H₄³⁺ as a rectangle: a lower bound from the local energy of a combination of Slater functions

An electron moves around these fixed nuclei, with positions (x, y, z) in bohr:
  1: charge 1 at (1.26, 0.9, 0)
  2: charge 1 at (1.26, −0.9, 0)
  3: charge 1 at (−1.26, 0.9, 0)
  4: charge 1 at (−1.26, −0.9, 0)
E is the ground-state energy. In atomic units, without the constant repulsion between the nuclei, H = −∇²/2 + V, where V is the sum over the nuclei of −(charge)/(distance from the nucleus). Write Δ for ∇².
A variational calculation with many Gaussians gives E ≈ −2.0325 (computed). The task is to prove a lower bound without a basis set.

Terms that are alike share a coefficient, and are written as sums:
  Σ is over all the nuclei
  Σ_K is over the pairs (1, 2) and (3, 4), 1.8 apart
  Σ_L is over the pairs (1, 3) and (2, 4), 2.5 apart
  Σ_M is over the pairs (1, 4) and (2, 3), 3.1 apart
Inside a sum, a is the electron's distance from the first nucleus and b from the second. So |∇a| = 1 and Δa = 2/a, and c = ∇a·∇b is the cosine of the angle between the directions to the two nuclei. Also r² = x² + y² + z².

For a positive function P, which may have cusps but no kink across a surface, the local energy of φ = P is
  W = Hφ/φ = V − ΔP/(2P).
For any state ψ, integration by parts gives ⟨ψ|H − W|ψ⟩ = ∫|∇ψ − ψ∇φ/φ|²/2 ≥ 0, so E ≥ inf W (Barta's inequality). If P is a linear combination of fixed functions, W ≥ a given bound is one linear constraint on the coefficients for each point, so the best bound comes from linear programs, and needs no integrals. Only a few constraints are active. Adding a multiple of f to P changes W at the rate ((V − W)f − Δf/2)/P. The sum of these rates, weighted by the active constraints' Lagrange multipliers, is the rate at which the best bound starts to change, so it gives the coefficient's sign. The exception is an f that outgrows P far away, as a negative coefficient would then make P negative. Limits are for ε → 0⁺. Where W diverges, the constraint is that its leading coefficient is not negative, and the rates are those of that coefficient. The rates use the printed coefficients. Multipliers and optimized values are only computed. The multipliers add up to 1, apart from those where W diverges, and negligible ones are left out. “Proved” means that P > 0 and W ≥ the bound were verified for all configurations by interval arithmetic on boxes, with 1/r as a coordinate far away, and with each pole bounded through its coefficient. Proved bounds are rounded down, and the gaps and their percentages come from the bounds and E as printed.

Far away, W tends to −k²/2 if P falls off as exp(−kr), so the bound can only approach E if k ≤ √(−2E) ≈ 2.02. Start with equal orbitals on all the nuclei, P = Σ(exp(−1.7a)). At a nucleus, W has a pole with coefficient 1.7/P minus the charge. For one nucleus of each kind:
  nucleus 1: P ≈ 1.066, coefficient 0.595
No pole is negative, and E ≥ −2.94 is proved, which leaves a gap of 0.91 to the computed E. W is lowest at (0, 0, 0), 1.5 from nuclei 1, 2, 3 and 4, which is constraint (1).

Each new term comes from a scan of simple ones, with exponents and constants sized from the variational calculation. Every candidate in turn is added, with all the coefficients roughly optimized, and is set aside if that fails or makes them very large. One of the rest is picked by how close its bound comes to the computed E, with a penalty for a long formula. The other candidates shown are sampled afterwards, favouring those that gain, but leaving out any that beat it or nearly tie. Pairs of the candidates shown are tried too, though some may be skipped. A pair is kept only if it looks clearly better than those tried that include the term picked and have no tiny coefficient. The search also tries dropping a term that it added earlier. These tries are reported only when they are adopted.

Round 1. About 80 candidates are tried for a term βf, including these:
  f = Σ_K((a² − b²) exp(−3a) + (b² − a²) exp(−3b)), Δf = Σ_K((−18a + 6b²/a + 9a² − 9b² + 12bc) exp(−3a) + (6a²/b − 18b − 9a² + 12ac + 9b²) exp(−3b)).
  f = Σ(a exp(−1.7a)), Δf = Σ((2/a − 6.8 + 2.89a) exp(−1.7a)). It outgrows P far away, so β ≥ 0.
  f = Σ_M(exp(−0.85a − 0.85b)/(a + b)), Δf = Σ_M((−1.7/(a(a + b)) − 1.7/(b(a + b)) + 1.445(1 + c)/(a + b) − 2/(a(a + b)²) − 2/(b(a + b)²) + 3.4(1 + c)/(a + b)² + 4(1 + c)/(a + b)³) exp(−0.85a − 0.85b)).
  f = Σ_M((a − b) exp(−1.7a) + (b − a) exp(−1.7b)), Δf = Σ_M((2/a − 3.4(a − b)/a − 2/b + 3.4(c − 1) + 2.89(a − b)) exp(−1.7a) + (−2/a + 2/b − 3.4(b − a)/b + 3.4(c − 1) + 2.89(b − a)) exp(−1.7b)).
  f = z² exp(−1.7√(5 + r²))/(5 + r²), Δf = (2/(5 + r²) − 11.9z²/((5 + r²)√(5 + r²)) − 14z²/(5 + r²)² + 2.89r²z²/(5 + r²)² + 8.5r²z²/((5 + r²)²√(5 + r²)) + 8r²z²/(5 + r²)³) exp(−1.7√(5 + r²)).
  f = Σ_M(b² exp(−1.7a) + a² exp(−1.7b)), Δf = Σ_M((6 − 3.4b²/a + 2.89b² − 6.8bc) exp(−1.7a) + (6 − 3.4a²/b + 2.89a² − 6.8ac) exp(−1.7b)). It outgrows P far away, so β ≥ 0.
  f = Σ_M(exp(−0.85a − 0.85b)), Δf = Σ_M((−1.7/a − 1.7/b + 1.445(1 + c)) exp(−0.85a − 0.85b)).
With all the coefficients optimized again:
  f | rate at (1) | best β | bound
  Σ_K((a² − b²) exp(−3a) + (b² − a²) exp(−3b)) | 0.84 | 0.098 | −2.85
  Σ(a exp(−1.7a)) | 1.1 | 0.56 | −2.61
  Σ_M(exp(−0.85a − 0.85b)/(a + b)) | 0.30 | 7.7 | −2.50
  Σ_M((a − b) exp(−1.7a) + (b − a) exp(−1.7b)) | 3.4 | 0.20 | −2.27
  z² exp(−1.7√(5 + r²))/(5 + r²) | −0.016 | −3.9 | −2.87
  Σ_M(b² exp(−1.7a) + a² exp(−1.7b)) | −8.3 | no gain (meaning under about 1% of what is left to gain)
  Σ_M(exp(−0.85a − 0.85b)) | 0.72 | 16 | −2.38
Keep Σ_M((a − b) exp(−1.7a) + (b − a) exp(−1.7b)), so that P = Σ(exp(−1.7a)) + β Σ_M((a − b) exp(−1.7a) + (b − a) exp(−1.7b)).
With β = 0.195, E ≥ −2.27 is proved, which leaves a gap of 0.24.
At the optimum, the active constraints are:
  (1) (0, 0, 0), 1.5 from nuclei 1, 2, 3 and 4: multiplier 0.82
  (2) (1.6, 1.1, 0), 0.39 from nucleus 1: multiplier 0.18

Round 2. About 70 candidates are tried for a term γf, including these:
  f = Σ_M(ab exp(−1.5a − 1.5b)), Δf = Σ_M((2a/b + 2b/a − 6a − 6b + 2c + 4.5ab − 3ac − 3bc + 4.5abc) exp(−1.5a − 1.5b)).
  f = Σ_L((a + b) exp(−0.85a − 0.85b)), Δf = Σ_L((2/a − 1.7(a + b)/a + 2/b − 1.7(a + b)/b − 3.4(1 + c) + 1.445(1 + c)(a + b)) exp(−0.85a − 0.85b)). It outgrows P far away, so γ ≥ 0.
  f = Σ(a² exp(−3a)), Δf = Σ((6 − 18a + 9a²) exp(−3a)).
  f = Σ_L(exp(−0.85a − 0.85b)), Δf = Σ_L((−1.7/a − 1.7/b + 1.445(1 + c)) exp(−0.85a − 0.85b)).
With all the coefficients optimized again:
  f | rates at (1), (2) | weighted sum | best γ | bound
  Σ_M(ab exp(−1.5a − 1.5b)) | 0.19, −0.035 | 0.15 | 0.79 | −2.218
  Σ_L((a + b) exp(−0.85a − 0.85b)) | 0.38, −0.51 | 0.22 | 0.12 | −2.248
  Σ(a² exp(−3a)) | −0.082, −0.57 | −0.17 | −0.033 | −2.263
  Σ_L(exp(−0.85a − 0.85b)) | 0.15, −0.16 | 0.094 | 0.22 | −2.250
Keep Σ_M(ab exp(−1.5a − 1.5b)), so that P = Σ(exp(−1.7a)) + β Σ_M((a − b) exp(−1.7a) + (b − a) exp(−1.7b)) + γ Σ_M(ab exp(−1.5a − 1.5b)).
With γ = 0.7 and β = 0.19, E ≥ −2.223 is proved, which leaves a gap of 0.19.
At the optimum, the active constraints are:
  (1) (1.66, 0, 0), 0.98 from nuclei 1 and 2: multiplier 0.9
  (2) (1.6, 1, 0), 0.35 from nucleus 1: multiplier 0.1

Round 3. So far k = 1.7. Try other values in P = Σ(exp(−ka)) + β Σ_M((a − b) exp(−ka) + (b − a) exp(−kb)) + γ Σ_M(ab exp(−1.5a − 1.5b)), optimizing the coefficients for each:
  k = 1.4: −2.329
  k = 1.6: −2.225
  k = 1.7: −2.218
  k = 1.8: −2.251
  k = 2: −2.450
So k stays at 1.7.

Round 4. About 70 candidates are tried for a term δf, including these:
  f = Σ_M(b² exp(−1.7a) + a² exp(−1.7b)). It outgrows P far away, so δ ≥ 0.
  f = Σ_L((a² − b²) exp(−3a) + (b² − a²) exp(−3b)), Δf = Σ_L((−18a + 6b²/a + 9a² − 9b² + 12bc) exp(−3a) + (6a²/b − 18b − 9a² + 12ac + 9b²) exp(−3b)).
  f = Σ_M(exp(−1.7b)/(1 + a) + exp(−1.7a)/(1 + b)), Δf = Σ_M((−3.4/(a(1 + b)) + 2.89/(1 + b) − 2/(b(1 + b)²) + 3.4c/(1 + b)² + 2/(1 + b)³) exp(−1.7a) + (−3.4/(b(1 + a)) + 2.89/(1 + a) − 2/(a(1 + a)²) + 3.4c/(1 + a)² + 2/(1 + a)³) exp(−1.7b)).
  f = Σ_K((a − b)² exp(−0.85a − 0.85b)), Δf = Σ_K((4(a − b)/a − 1.7(a − b)²/a − 4(a − b)/b − 1.7(a − b)²/b + 4(1 − c) + 1.445(1 + c)(a − b)²) exp(−0.85a − 0.85b)).
With all the coefficients optimized again:
  f | rates at (1), (2) | weighted sum | best δ | bound
  Σ_M(b² exp(−1.7a) + a² exp(−1.7b)) | −5.37, 50.0 | 0.17 | no gain
  Σ_L((a² − b²) exp(−3a) + (b² − a²) exp(−3b)) | 4.1, −40 | −0.31 | no gain
  Σ_M(exp(−1.7b)/(1 + a) + exp(−1.7a)/(1 + b)) | −0.11, 0.42 | −0.057 | −0.29 | −2.207
  Σ_K((a − b)² exp(−0.85a − 0.85b)) | −2.5, 3.2 | −1.9 | −0.062 | −2.124
Keep Σ_K((a − b)² exp(−0.85a − 0.85b)), so that P = Σ(exp(−1.7a)) + β Σ_M((a − b) exp(−1.7a) + (b − a) exp(−1.7b)) + γ Σ_M(ab exp(−1.5a − 1.5b)) + δ Σ_K((a − b)² exp(−0.85a − 0.85b)).
With δ = −0.07, γ = 2 and β = 0.16, E ≥ −2.127 is proved, which leaves a gap of 0.095.

Round 5. About 70 candidates are tried for a term ηf, including these:
  f = exp(−1.7√(5 + r²)), Δf = (2.89r²/(5 + r²) + 1.7r²/((5 + r²)√(5 + r²)) − 5.1/√(5 + r²)) exp(−1.7√(5 + r²)).
  f = Σ_L(exp(−0.85a − 0.85b)/(a + b)), Δf = Σ_L((−1.7/(a(a + b)) − 1.7/(b(a + b)) + 1.445(1 + c)/(a + b) − 2/(a(a + b)²) − 2/(b(a + b)²) + 3.4(1 + c)/(a + b)² + 4(1 + c)/(a + b)³) exp(−0.85a − 0.85b)).
  f = Σ_L((a − b)² exp(−0.85a − 0.85b)), Δf = Σ_L((4(a − b)/a − 1.7(a − b)²/a − 4(a − b)/b − 1.7(a − b)²/b + 4(1 − c) + 1.445(1 + c)(a − b)²) exp(−0.85a − 0.85b)).
  f = Σ_K(exp(−0.85a − 0.85b)/(a + b)), Δf = Σ_K((−1.7/(a(a + b)) − 1.7/(b(a + b)) + 1.445(1 + c)/(a + b) − 2/(a(a + b)²) − 2/(b(a + b)²) + 3.4(1 + c)/(a + b)² + 4(1 + c)/(a + b)³) exp(−0.85a − 0.85b)).
  f = Σ_L((a + b) exp(−0.85a − 0.85b)). It outgrows P far away, so η ≥ 0.
With all the coefficients optimized again:
  f | best η | bound
  exp(−1.7√(5 + r²)) | 3.3 | −2.103
  Σ_L(exp(−0.85a − 0.85b)/(a + b)) | no gain
  Σ_L((a − b)² exp(−0.85a − 0.85b)) | −0.17 | −2.088
  Σ_K(exp(−0.85a − 0.85b)/(a + b)) | −0.072 | −2.122
  Σ_L((a + b) exp(−0.85a − 0.85b)) | 0.088 | −2.091
Keep Σ_L((a − b)² exp(−0.85a − 0.85b)), so that P = Σ(exp(−1.7a)) + β Σ_M((a − b) exp(−1.7a) + (b − a) exp(−1.7b)) + γ Σ_M(ab exp(−1.5a − 1.5b)) + δ Σ_K((a − b)² exp(−0.85a − 0.85b)) + η Σ_L((a − b)² exp(−0.85a − 0.85b)).
With η = −0.17, δ = −0.14, γ = 1.5 and β = 0.115, E ≥ −2.089 is proved, which leaves a gap of 0.057.
At the optimum, the active constraints are:
  (1) (0.74, 0, 1.81), 2.1 from nuclei 1 and 2: multiplier 0.53
  (2) (1.3, 0.9, 1.1), 1.1 from nucleus 1: multiplier 0.27
  (3) (2.1, 1.2, 0), 0.89 from nucleus 1: multiplier 0.2

Round 6. About 70 candidates are tried for a term ζf, including these:
  f = Σ(a exp(−6a)), Δf = Σ((2/a − 24 + 36a) exp(−6a)).
  f = Σ_L(exp(−1.7b)/(3 + a) + exp(−1.7a)/(3 + b)), Δf = Σ_L((−3.4/(a(3 + b)) + 2.89/(3 + b) − 2/(b(3 + b)²) + 3.4c/(3 + b)² + 2/(3 + b)³) exp(−1.7a) + (−3.4/(b(3 + a)) + 2.89/(3 + a) − 2/(a(3 + a)²) + 3.4c/(3 + a)² + 2/(3 + a)³) exp(−1.7b)).
  f = Σ_L((a + b)² exp(−0.85a − 0.85b)), Δf = Σ_L((4(a + b)/a − 1.7(a + b)²/a + 4(a + b)/b − 1.7(a + b)²/b + 4(1 + c) − 6.8(1 + c)(a + b) + 1.445(1 + c)(a + b)²) exp(−0.85a − 0.85b)). It outgrows P far away, so ζ ≥ 0.
  f = Σ(exp(−1.7a)/(3 + a)), Δf = Σ((−3.4/(a(3 + a)) + 2.89/(3 + a) − 2/(a(3 + a)²) + 3.4/(3 + a)² + 2/(3 + a)³) exp(−1.7a)).
  f = Σ_K(exp(−0.85a − 0.85b)/(a + b)).
  f = Σ_M(ab exp(−0.85a − 0.85b)), Δf = Σ_M((2a/b + 2b/a − 1.7a(2 + c) − 1.7b(2 + c) + 2c + 1.445ab(1 + c)) exp(−0.85a − 0.85b)). It outgrows P far away, so ζ ≥ 0.
With all the coefficients optimized again:
  f | rates at (1), (2), (3) | weighted sum | best ζ | bound
  Σ(a exp(−6a)) | −0.0024, −0.086, −0.20 | −0.064 | −0.071 | −2.084
  Σ_L(exp(−1.7b)/(3 + a) + exp(−1.7a)/(3 + b)) | −0.062, −0.032, 0.024 | −0.037 | −0.85 | −2.064
  Σ_L((a + b)² exp(−0.85a − 0.85b)) | 5.9, 2.3, 1.6 | 4.1 | 0.0068 | −2.075
  Σ(exp(−1.7a)/(3 + a)) | −0.094, −0.080, 0.062 | −0.059 | −0.28 | −2.077
  Σ_K(exp(−0.85a − 0.85b)/(a + b)) | −0.064, −0.090, −0.11 | −0.080 | −0.095 | −2.083
  Σ_M(ab exp(−0.85a − 0.85b)) | 1.7, 0.52, 0.26 | 1.1 | 0.024 | −2.074
Keep Σ_L(exp(−1.7b)/(3 + a) + exp(−1.7a)/(3 + b)), so that P = Σ(exp(−1.7a)) + β Σ_M((a − b) exp(−1.7a) + (b − a) exp(−1.7b)) + γ Σ_M(ab exp(−1.5a − 1.5b)) + δ Σ_K((a − b)² exp(−0.85a − 0.85b)) + η Σ_L((a − b)² exp(−0.85a − 0.85b)) + ζ Σ_L(exp(−1.7b)/(3 + a) + exp(−1.7a)/(3 + b)).
With ζ = −0.9, η = −0.1, δ = −0.07, γ = 1.1 and β = 0.125, E ≥ −2.066 is proved, which leaves a gap of 0.034.

So far, P = Σ(exp(−1.7a)) + 0.125 Σ_M((a − b) exp(−1.7a) + (b − a) exp(−1.7b)) + 1.1 Σ_M(ab exp(−1.5a − 1.5b)) − 0.07 Σ_K((a − b)² exp(−0.85a − 0.85b)) − 0.1 Σ_L((a − b)² exp(−0.85a − 0.85b)) − 0.9 Σ_L(exp(−1.7b)/(3 + a) + exp(−1.7a)/(3 + b))
gives E ≥ −2.066. The gap is 1.6% of the binding energy, −E.

The search went further. Those steps are left out, as each gained little or was not proved, but they did lead to a better bound. The best one proved is E ≥ −2.061, which leaves a gap of 0.029, and comes from
  P = Σ(exp(−1.7a)) + 0.124 Σ_M((a − b) exp(−1.7a) + (b − a) exp(−1.7b)) + 1.2 Σ_M(ab exp(−1.5a − 1.5b)) − 0.077 Σ_K((a − b)² exp(−0.85a − 0.85b)) − 0.11 Σ_L((a − b)² exp(−0.85a − 0.85b)) − 0.75 Σ_L(exp(−1.7b)/(3 + a) + exp(−1.7a)/(3 + b)) − y² exp(−1.7√(5 + r²))/(5 + r²).